Lower bounds from smaller clusters, for p p p̄ K⁻ K⁻

Five point charges move in continuous three-dimensional space, with H = Σ pᵢ²/2mᵢ + Σᵢ<ⱼ qᵢqⱼ/rᵢⱼ and ħ = 1. Particles 1 to 5 are p, p, p̄, K⁻, K⁻, with charges +1, +1, −1, −1, −1 and masses 8.88, 8.88, 8.88, 4.672, 4.672 in muon masses, so that energies are in muonic hartree. Only Coulomb forces act, and nothing decays. E is the bottom of the spectrum, at zero total momentum, with identical particles symmetric in space. Labels such as 13 name groups of particles. Bound E by splitting H.

Bounds are rounded outwards (lower ones down, upper ones up), with each ν in the sums over pairs rounded down. Gaps, and percentages of them, come from the printed numbers.

If H is split into pieces, E is at least the sum of their ground energies. An attraction −g/r with kinetic energy νk²/2, where the momentum k is conjugate to the separation, has the ground energy −g²/(2ν). An isolated pair has ν = 1/mᵢ + 1/mⱼ:
attracting pairs | g | ν | energy alone
13, 23 | 1 | 1/8.88 + 1/8.88 | −2.22
14, 15, 24, 25 | 1 | 1/8.88 + 1/4.672 | −1.531

Drop the repulsions (12, 34, 35, 45) and divide each particle's kinetic energy equally among its attractions. Rounded down, the pairs get ν₁₃ = ν₂₃ = 0.09384; ν₁₄ = ν₁₅ = ν₂₄ = ν₂₅ = 0.1445, so E ≥ −½[2 × 1/0.09384 + 4 × 1/0.1445] ≥ −24.498. Better, particle 1 gives 0.64 to 13, 0.18 to 14 and 0.18 to 15; 2 gives 0.64 to 23, 0.18 to 24 and 0.18 to 25; 3 gives 0.5 to 13 and 0.5 to 23; 4 gives 0.5 to 14 and 0.5 to 24; 5 gives 0.5 to 15 and 0.5 to 25. Then ν₁₃ = ν₂₃ = 0.1283; ν₁₄ = ν₁₅ = ν₂₄ = ν₂₅ = 0.1272, and E ≥ −½[2 × 1/0.1283 + 4 × 1/0.1272] ≥ −23.518.

At zero total momentum p₁ can be eliminated, and any combination Σcₙpₙ with cⱼ − cᵢ = 1 (and c₁ = 0) is conjugate to the separation of i and j. A semidefinite program picks
k₁₃ = 0.58p₂ + p₃ + 0.41p₄ + 0.41p₅, ν₁₃ = 0.1621
k₁₄ = 0.38p₂ + 0.27p₃ + p₄ + 0.27p₅, ν₁₄ = 0.2
k₁₅ = 0.38p₂ + 0.27p₃ + 0.27p₄ + p₅, ν₁₅ = 0.2
k₂₃ = −0.58p₂ + 0.42p₃ − 0.17p₄ − 0.17p₅, ν₂₃ = 0.1621
k₂₄ = −0.38p₂ − 0.11p₃ + 0.62p₄ − 0.11p₅, ν₂₄ = 0.2
k₂₅ = −0.38p₂ − 0.11p₃ − 0.11p₄ + 0.62p₅, ν₂₅ = 0.2
To three decimals, Σνk² is 0.225p₂² + 0.225p₃² + 0.326p₄² + 0.326p₅² + 0.225p₂·p₃ + 0.225p₂·p₄ + 0.225p₂·p₅ + 0.224p₃·p₄ + 0.224p₃·p₅ + 0.225p₄·p₅, and twice the kinetic energy is 0.225p₂² + 0.225p₃² + 0.327p₄² + 0.327p₅² + 0.225p₂·p₃ + 0.225p₂·p₄ + 0.225p₂·p₅ + 0.225p₃·p₄ + 0.225p₃·p₅ + 0.225p₄·p₅. Unrounded, the latter minus the former is positive semidefinite. So E ≥ −½[2 × 1/0.1621 + 4 × 1/0.2] ≥ −16.170.

A triple can also keep part of a repulsion. Each takes a positive part of the kinetic form, which fixes its three ν (rounded here, with their shares of the isolated values; the rest of each is spent in triples that lack that pair). Its energy is at least inf (hφ)/φ for its Hamiltonian h and any φ > 0 (Barta). Here log φ is a polynomial of 255 terms in compactified distances, and Bernstein expansions verify the infimum. With optimized shares:
134 (and likewise 135, 234, 235): potential −0.355/r₁₃ − 0.45/r₁₄ + 0.5/r₃₄, with ν₁₃ = 0.07162 (32%), ν₁₄ = 0.11509 (35%), ν₃₄ = 0.00513 (1.6%). Its pair 13 alone would have −0.8798, and the triple is above −0.8913.
145 (and likewise 245): potential −0.29/r₁₄ − 0.29/r₁₅ + 0.5/r₄₅, with ν₁₄ = 0.07451 (23%), ν₁₅ = 0.07451 (23%), ν₄₅ < 0.00001. Its pair 14 alone would have −0.5644, and the triple is above −0.5652.
123: potential −0.29/r₁₃ − 0.29/r₂₃ + 0.36/r₁₂, with ν₁₃ = 0.06431 (29%), ν₂₃ = 0.06431 (29%), ν₁₂ < 0.00001. Its pair 13 alone would have −0.6539, and the triple is above −0.6547.
124 (and likewise 125): potential −0.26/r₁₄ − 0.26/r₂₄ + 0.32/r₁₂, with ν₁₄ = 0.08186 (25%), ν₂₄ = 0.08186 (25%), ν₁₂ < 0.00001. Its pair 14 alone would have −0.4129, and the triple is above −0.4156.
So E ≥ −4 × 0.8913 − 2 × 0.5652 − 0.6547 − 2 × 0.4156 ≥ −6.182.

From above, 300 correlated Gaussians give E ≤ −4.019, in ball arithmetic. Relative to that energy:
pieces | E ≥ | gap | seconds
pairs, equal shares | −24.498 | 510% | –
pairs, tuned shares | −23.518 | 485% | –
pairs, mixed momenta | −16.170 | 302% | 0.04
triples | −6.182 | 54% | 110
Thus −6.182 ≤ E ≤ −4.019, from the row for triples. Triples close 82% of the gap that pairs leave.

The rest is uncertified. The triples' own trial energies add up to −6.127, so up to about 2.5% of their gap comes from bounding them, and the rest from the splitting. With the repulsions dropped, the best triples would give about −15.6. In the Gaussian state the repulsion is 1.75 (12), 2.76 (34, 35) and 1.07 (45), or 46% of the pairs' gap of 12.151. Each triple's mean in that state exceeds its bound. The last column is the loss, relative to |E|, of the best splitting without that triple and its copies.
triple | mean | excess, over all copies | loss without it
134 (×4) | −0.6656 | 0.9028 | 73%
145 (×2) | −0.2243 | 0.6818 | 16%
123 | −0.5591 | 0.0956 | 12%
124 (×2) | −0.1748 | 0.4816 | 17%

The relaxations' optimal ⟨1/r⟩, beside the Gaussian state's:
pairs | coupling | pairs' optimum | triples' optimum | Gaussians
12 | +1 | dropped | 0.58 | 1.75
13, 23 | −1 | 6.17 | 2.6 | 3.09
14, 15, 24, 25 | −1 | 5.00 | 1.9 | 1.86
34, 35 | +1 | dropped | 0.079 | 1.38
45 | +1 | dropped | under 0.02 | 1.07